3-state Potts model on the simple cubic lattice, with J₁, J₂, J₃ and J₅

The infinite simple cubic lattice consists of the integer points (x, y, z), with metric R² = x² + y² + z². Each site has one of 3 colours s, and H = Σ J δ(sᵢ, sⱼ), counting each pair once, with couplings labelled by symmetry class.

class | R² | example | pairs per site
1 | 1 | (0,0,0) to (1,0,0) | 3
2 | 2 | (0,0,0) to (1,1,0) | 6
3 | 3 | (0,0,0) to (1,1,1) | 4
5 | 5 | (0,0,0) to (2,1,0) | 12

Bound the ground-state energy per site, E₀, for (J₁, J₂, J₃, J₅) = (5, 1, 1, −1), (10, 7, 1, 3), (3, 2, 1, 1), (3, 1, −2, 3), (10, 7, 11, 3) and (4, 2, 2, 1).

With spatial averages P = ⟨δ(sᵢ, sⱼ)⟩, the energy per site is E = 3J₁P₁ + 6J₂P₂ + 4J₃P₃ + 12J₅P₅. An inequality that holds in every state of a small cluster can be averaged over all the cluster's symmetry images. That makes it a linear constraint on these moments in any configuration, periodic or not. Below, a, b, c, … are the values on a cluster's sites, in order, and brackets give the classes of their pairs. Each step adds a constraint that the last optimum violates, and minimizes E again. The steps were picked from a wider search, with the final certificate known.

For (5, 1, 1, −1), E = 15P₁ + 6P₂ + 4P₃ − 12P₅. Term by term, E ≥ −12 at the moments (P₁, P₂, P₃, P₅) = (0, 0, 0, 1).
On the triangle a (0,0,0), b (2,1,0), c (1,2,0) [bc in class 2; ab, ac in 5], weights −1, 1, 1 give ⟨Σ N²⟩ = 3 + 2P₂ − 4P₅ ≥ 1, or L₁ = 1 + P₂ − 2P₅ ≥ 0. Here N is the total weight of the sites of one colour, and 3 integers with a given sum have the least Σ N² when as equal as possible. It was −1 at the last optimum; now linear programming gives E ≥ −6 at (0, 0, 0, 1/2).
On the rectangle a (0,0,0), b (1,1,0), c (0,0,1), d (1,1,1) [ac, bd in 1; ab, cd in 2; ad, bc in 3], unit weights give ⟨Σ N²⟩ = 4 + 4P₁ + 4P₂ + 4P₃ ≥ 4+1+1, or L₂ = −1 + 2P₁ + 2P₂ + 2P₃ ≥ 0. It was −1, but (0, 1/2, 0, 3/4) still reaches −6.
On a (−1,−1,0), b (0,0,0), c (1,0,0), d (0,1,0) [bc, bd in 1; ab, cd in 2; ac, ad in 5], weights −1, 1, 1, 1 give ⟨Σ N²⟩ = 4 + 4P₁ − 4P₅ ≥ 1+1, or L₃ = 1 + 2P₁ − 2P₅ ≥ 0. It was −1/2; now E ≥ −4 at (0, 0, 1/2, 1/2).
On the square a (0,0,0), b (1,0,0), c (0,1,0), d (1,1,0) [ab, ac, bd, cd in 1; ad, bc in 2], unit weights give ⟨Σ N²⟩ = 4 + 8P₁ + 4P₂ ≥ 4+1+1, or L₄ = −1 + 4P₁ + 2P₂ ≥ 0. It was −1; now E ≥ −29/8 at (1/8, 1/4, 1/8, 5/8).
On a (0,−1,0), b (0,0,0), c (2,0,0), d (0,1,0), e (0,0,1), f (1,0,1) [ab, bd, be, ef in 1; ae, bf, cf, de in 2; af, df in 3; ad, bc in a further class 4, with R² = 4; ac, cd, ce in 5], weights 1, 1, −1, 1, 1, 1 give ⟨Σ N²⟩ = 6 + 8P₁ + 4P₂ + 4P₃ − 6P₅ ≥ 4+1+1, or L₅ = 4P₁ + 2P₂ + 2P₃ − 3P₅ ≥ 0. It was −5/8; now E ≥ −19/8 at (1/8, 1/4, 7/16, 5/8).
On a (0,−1,0), b (−1,0,0), c (0,0,0), d (1,0,0), e (0,1,0), f (0,0,2) [ac, bc, cd, ce in 1; ab, ad, be, de in 2; ae, bd, cf in 4; af, bf, df, ef in 5], weights 1, 1, 2, 1, 1, −1 give ⟨Σ N²⟩ = 9 + 16P₁ + 8P₂ − 8P₅ ≥ 4+4+1, or L₆ = 2P₁ + P₂ − P₅ ≥ 0. It was −1/8; now E ≥ −13/6 at (1/6, 1/3, 1/3, 2/3).
On a (0,0,−1), b (0,−1,0), c (0,0,0), d (1,0,0), e (2,0,0), f (0,1,0), g (0,0,1) [ac, bc, cd, cf, cg, de in 1; ab, ad, af, bd, bg, df, dg, fg in 2; ag, bf, ce in 4; ae, be, ef, eg in 5], weights 1, 1, 1, −1, −2, 1, 1 give ⟨Σ N²⟩ = 10 + 10P₁ − 16P₅ ≥ 1+1, or L₇ = 4 + 5P₁ − 8P₅ ≥ 0. It was −1/2; now E ≥ −2 at (0, 1/2, 1/4, 1/2).
The certificate is E + 2 = (2/5)L₄ + 2L₅ + (6/5)L₆ + (3/5)L₇, in which no term is negative. From above, a search of periodic cells suggests colour 1 where x + y − z ≡ 0 mod 3; colour 2 for 1; otherwise colour 3 (3-site cell). Per cell 0 of 9, 9 of 18, 3 of 12 and 18 of 36 pairs are alike, which matches the optimum, so E₀ = −2.
Relative to the ordering energy (a uniformly random configuration’s energy minus this one’s), 13/3 + 2 = 19/3, the gap went 158%, 63%, 63%, 32%, 26%, 5.9%, 2.6%, 0, and dropping one constraint reopens it to 16% (L₅), 1.8% (L₆) or 2.6% (L₇). Dropping just L₄ costs nothing. As P₃ = 1/4 + (1/4)L₄ + (1/2)L₅ − (3/2)L₆, any configuration within ε of E₀ has 1/4 − (5/4)ε ≤ P₃ ≤ 1/4 + (5/8)ε.

For (10, 7, 1, 3), E = 30P₁ + 42P₂ + 4P₃ + 36P₅. With L₁ to L₇, E ≥ 17/2 at (1/4, 0, 1/4, 0).
On the sites of L₃, unit weights give ⟨Σ N²⟩ = 4 + 4P₁ + 4P₂ + 4P₅ ≥ 4+1+1, or L₈ = −1 + 2P₁ + 2P₂ + 2P₅ ≥ 0. It was −1/2; now E ≥ 15 at (1/2, 0, 0, 0).
On the tetrahedron a (1,0,0), b (2,0,0), c (0,1,0), d (0,0,1) [ab in 1; ac, ad, cd in 2; bc, bd in 5], unit weights give ⟨Σ N²⟩ = 4 + 2P₁ + 6P₂ + 4P₅ ≥ 4+1+1, or L₉ = −1 + P₁ + 3P₂ + 2P₅ ≥ 0. It was −1/2; now E ≥ 18 at (1/4, 1/4, 0, 0).
On the rectangle a (0,−1,0), b (−1,0,0), c (1,0,1), d (0,1,1) [ab, cd in 2; ac, bd in 3; ad, bc in 5], unit weights give ⟨Σ N²⟩ = 4 + 4P₂ + 4P₃ + 4P₅ ≥ 4+1+1, or L₁₀ = −1 + 2P₂ + 2P₃ + 2P₅ ≥ 0. It was −1/2; now E ≥ 56/3 at (1/6, 1/6, 1/6, 1/6).
On a (0,0,0), b (1,0,0), c (2,1,0), d (2,0,1), e (0,1,1) [ab in 1; ae, bc, bd, cd in 2; be in 3; ac, ad, ce, de in 5], unit weights give ⟨Σ N²⟩ = 5 + 2P₁ + 8P₂ + 2P₃ + 8P₅ ≥ 4+4+1, or L₁₁ = −2 + P₁ + 4P₂ + P₃ + 4P₅ ≥ 0. It was −1/3; now E ≥ 20 at (1/6, 1/6, 1/2, 1/6).
On a (−1,0,0), b (0,0,0), c (0,1,0), d (1,1,0), e (0,0,1), f (1,0,1), g (−1,1,1), k (0,1,1) [ab, bc, be, cd, ck, ef, ek, gk in 1; ac, ae, ag, bd, bf, bk, ce, cg, df, dk, eg, fk in 2; ak, bg, cf, de in 3; ad, af, dg, fg in 5], unit weights give ⟨Σ N²⟩ = 8 + 16P₁ + 24P₂ + 8P₃ + 8P₅ ≥ 9+9+4, or L₁₂ = −7 + 8P₁ + 12P₂ + 4P₃ + 4P₅ ≥ 0. It was −1; now E ≥ 41/2 at (5/24, 5/24, 5/8, 1/12).
On the tetrahedron a (0,0,0), b (2,1,0), c (2,0,1), d (0,1,1) [ad, bc in 2; ab, ac, bd, cd in 5], with [ab] for δ(a, b), [ab] + [ac] + [ad] + [bc] + [bd] + [cd] ≥ 1 in all 3⁴ states, so L₁₃ = −1 + 2P₂ + 4P₅ ≥ 0. It was −1/4; now E ≥ 21 at (1/6, 1/6, 3/4, 1/6).
The certificate is E − 21 = 5L₄ + 2L₉ + L₁₂ + 7L₁₃. Take colour 1 at (0,0,0), (1,1,1); colour 2 at (0,1,0), (0,0,1), (1,0,1); otherwise colour 3, with periods (2,0,0), (0,2,0), (0,0,2) (8-site cell). Per cell 4 of 24, 8 of 48, 24 of 32 and 16 of 96 pairs are alike, which matches the optimum, so E₀ = 21.
Relative to the ordering energy, 112/3 − 21 = 49/3, the gap went 77%, 37%, 18%, 14%, 6.1%, 3.1%, 0, and dropping one constraint reopens it to 3.1% (L₉), 6.1% (L₁₂) or 3.1% (L₁₃). Dropping just L₄ costs nothing. For general couplings the multipliers are J₁ − J₂ − J₃ + J₅ on L₄, 4J₂ − J₁ − 4J₃ − 4J₅ on L₉, J₃ on L₁₂ and (J₁ − 4J₂ + 2J₃ + 10J₅)/2 on L₁₃. Varying J₂ alone, the proof holds for 13/2 ≤ J₂ ≤ 21/2. Below 13/2 the structure is beaten by colour 1 at (0,0,0), (1,1,1); colour 2 at (1,0,0), (0,1,0), (0,0,1); otherwise colour 3, with periods (2,0,0), (0,2,0), (0,0,2) (8-site cell), with moments (0, 1/2, 1/4, 0).

For (3, 2, 1, 1), E = 9P₁ + 12P₂ + 4P₃ + 12P₅. With L₁ to L₁₃, E ≥ 7 at (0, 1/2, 1/4, 0).
The certificate is E − 7 = L₁₂ + P₁ + 8P₅. Take colour 1 at (0,0,0), (1,1,1); colour 2 at (1,0,0), (0,1,0), (0,0,1); otherwise colour 3, with periods (2,0,0), (0,2,0), (0,0,2) (8-site cell). Per cell 0 of 24, 24 of 48, 8 of 32 and 0 of 96 pairs are alike, which matches the optimum, so E₀ = 7.
Relative to the ordering energy, 37/3 − 7 = 16/3, dropping one constraint reopens the gap to 19% (L₁₂). The simpler choice of colour 1 at (0,0,0); colour 2 at (0,1,1); otherwise colour 3, with periods (1,0,1), (1,0,−1), (0,2,0) (4-site cell) has moments (0, 2/3, 0, 0), so the certificate's nonzero term is L₁₂ = 1, and it lies 1 above the lower bound.

For (3, 1, −2, 3), E = 9P₁ + 6P₂ − 8P₃ + 36P₅. With L₁ to L₁₃, E ≥ −5 at (0, 1/2, 1, 0).
On (0,0,0), (2,1,0), (1,0,1) [ac in 2; bc in 3; ab in 5], weights 1, 1, −1 give ⟨Σ N²⟩ = 3 − 2P₂ − 2P₃ + 2P₅ ≥ 1, or L₁₄ = 1 − P₂ − P₃ + P₅ ≥ 0. It was −1/2; now E ≥ −1 at (0, 1/2, 1/2, 0).
On a (0,0,0), b (1,0,0), c (2,1,0), d (2,0,1), e (0,1,1), add these lines, whose means follow the arrows:
  [ab] → P₁
  [cd] − ([bc] + [bd]) → −P₂
  −2[be] → −2P₃
  2([ce] + [de]) + [ac] + [ad] → 6P₅
Over 3⁵ states the least sum is −1, so L₁₅ = 1 + P₁ − P₂ − 2P₃ + 6P₅ ≥ 0. It was −1/2; now E ≥ 1/2 at (1/6, 1/6, 1, 1/6).
The certificate is E − 1/2 = (3/2)L₄ + 4L₁₃ + 2L₁₄ + 3L₁₅. Take colour 1 at (0,0,0); colour 2 at (0,0,1); otherwise colour 3, with periods (1,1,1), (1,−1,1), (−1,1,1) (4-site cell). Per cell 2 of 12, 4 of 24, 16 of 16 and 8 of 48 pairs are alike, which matches the optimum, so E₀ = 1/2.
Relative to the ordering energy, 43/3 − 1/2 = 83/6, the gap went 40%, 11%, 0, and dropping one constraint reopens it to 3.6% (L₁₃) or 11% (L₁₅). Dropping just L₄ or L₁₄ costs nothing. For general couplings the multipliers are (J₁ + 2J₂ − 2J₃ − 2J₅)/2 on L₄, 4J₂ − J₁ − 3J₃ − J₅ on L₁₃, 8J₂ − 2J₁ − 12J₃ − 8J₅ on L₁₄ and J₁ − 4J₂ + 4J₃ + 4J₅ on L₁₅. Varying J₅ alone, the proof holds for 9/4 ≤ J₅ ≤ 13/4. Above 13/4 the structure is beaten by colour 1 at (0,0,0), (1,1,1); colour 2 at (1,0,0), (0,1,0), (0,0,1); otherwise colour 3, with periods (2,0,0), (0,2,0), (0,0,2) (8-site cell), with moments (0, 1/2, 1/4, 0).

For (10, 7, 11, 3), E = 30P₁ + 42P₂ + 44P₃ + 36P₅. With L₁ to L₁₅, E ≥ 49/2 at (0, 7/12, 0, 0).
On a (0,0,−1), b (0,−1,0), c (−1,0,0), d (1,1,0), e (1,0,1), f (0,1,1), add:
  [ab] + [ac] + [bc] + [de] + [df] + [ef] → 6P₂
  2([ad] + [be] + [cf]) → 6P₃
  2([ae] + [af] + [bd] + [bf] + [cd] + [ce]) → 12P₅
Over 3⁶ states the least sum is 4, so L₁₆ = −2 + 3P₂ + 3P₃ + 6P₅ ≥ 0. It was −1/4; now E ≥ 128/5 at (0, 17/30, 0, 1/20).
On the octahedron a (0,0,0), b (0,1,0), c (1,1,0), d (0,0,1), e (1,0,1), f (1,1,1), add:
  2([ab] + [ad] + [bc] + [cf] + [de] + [ef]) → 12P₁
  [ac] + [ae] + [bd] + [bf] + [ce] + [df] → 6P₂
  2([af] + [be] + [cd]) → 6P₃
Over 3⁶ states the least sum is 4, so L₁₇ = −2 + 6P₁ + 3P₂ + 3P₃ ≥ 0. It was −3/10; now E ≥ 53/2 at (1/12, 1/2, 0, 1/12).
The certificate is E − 53/2 = (3/2)L₁₂ + 5L₁₆ + 3L₁₇ + 14P₃. Take colour 1 at (0,0,0), (0,0,1); colour 2 at (1,0,0), (0,1,0), (1,1,1); otherwise colour 3, with periods (2,0,0), (0,2,0), (0,0,2) (8-site cell). Per cell 2 of 24, 24 of 48, 0 of 32 and 8 of 96 pairs are alike, which matches the optimum, so E₀ = 53/2.
Relative to the ordering energy, 152/3 − 53/2 = 145/6, the gap went 8.3%, 3.7%, 0, and dropping one constraint reopens it to 6.2% (L₁₂), 7.8% (L₁₆) or 3.7% (L₁₇). The simpler choice of colour 1 at (0,0,0); colour 2 at (0,1,1); otherwise colour 3, with periods (1,0,1), (1,0,−1), (0,2,0) (4-site cell) has moments (0, 2/3, 0, 0), so the certificate's nonzero term is L₁₂ = 1, and it lies (3/2)·1 = 3/2 above the lower bound.

For (4, 2, 2, 1), E = 12P₁ + 12P₂ + 8P₃ + 12P₅. With L₁ to L₁₇, E ≥ 15/2 at (0, 13/24, 1/8, 0).
On a (−1,0,0), b (0,0,0), c (0,1,0), d (1,1,0), e (0,0,1), f (1,0,1), g (−1,1,1), k (0,1,1), add:
  6([ab] + [cd] + [ef] + [gk]) + 4([bc] + [be] + [ck] + [ek]) → 40P₁
  4([ag] + [df]) + 3([ac] + [ae] + [bd] + [bf] + [cg] + [dk] + [eg] + [fk]) + 2([bk] + [ce]) → 36P₂
  6([ak] + [bg] + [cf] + [de]) → 24P₃
  8([ad] + [af] + [dg] + [fg]) → 32P₅
Over 3⁸ states the least sum is 24, so L₁₈ = −6 + 10P₁ + 9P₂ + 6P₃ + 8P₅ ≥ 0. It was −3/8; now E ≥ 119/15 at (1/20, 1/2, 1/6, 0).
On the sites of L₁₈, add:
  2([ab] + [cd] + [ef] + [gk]) + [bc] + [be] + [ck] + [ek] → 12P₁
  2([ag] + [df]) + [ac] + [ae] + [bd] + [bf] + [bk] + [ce] + [cg] + [dk] + [eg] + [fk] → 14P₂
  2([ak] + [bg] + [cf] + [de]) → 8P₃
  3([ad] + [af] + [dg] + [fg]) → 12P₅
Over 3⁸ states the least sum is 9, so L₁₉ = −9 + 12P₁ + 14P₂ + 8P₃ + 12P₅ ≥ 0. It was −1/15; now E ≥ 143/18 at (1/24, 19/36, 5/36, 0).
On a cluster of 11 sites, optimized weights (not listed), checked on all 3¹¹ states, give L₂₀ = −11 + 12P₁ + 17P₂ + 10P₃ + 24P₅ ≥ 0. It was −5/36; now E ≥ 183/23 at (7/138, 12/23, 5/46, 5/276).
The certificate is E − 183/23 = (4/23)L₁₆ + (24/23)L₁₈ + (1/23)L₁₉ + (2/23)L₂₀. Take colour 1 at (0,0,0); colour 2 at (0,1,1); otherwise colour 3, with periods (1,0,1), (1,0,−1), (0,2,0) (4-site cell). Per cell 0 of 12, 16 of 24, 0 of 16 and 0 of 48 pairs are alike, and the moments are (0, 2/3, 0, 0), so 183/23 ≤ E₀ ≤ 8. The gap, (1/23)·(1/3) + (2/23)·(1/3) = 1/23, comes from L₁₉ = 1/3 and L₂₀ = 1/3. The search did not close it.
Relative to the ordering energy, 44/3 − 8 = 20/3, the gap went 7.5%, 1.0%, 0.83%, 0.65%, and dropping one constraint widens it to 1.2% (L₁₆), 3.0% (L₁₈), 0.69% (L₁₉) or 0.83% (L₂₀). The simpler choice of colour 1 where x + y + z ≡ 0 mod 2; otherwise colour 2 (2-site cell) has moments (0, 1, 0, 0), so the certificate's nonzero terms are L₁₆ = 1, L₁₈ = 3, L₁₉ = 5 and L₂₀ = 6, and it lies (4/23)·1 + (24/23)·3 + (1/23)·5 + (2/23)·6 = 93/23 above the lower bound.

The searches whose results were kept took 2 s.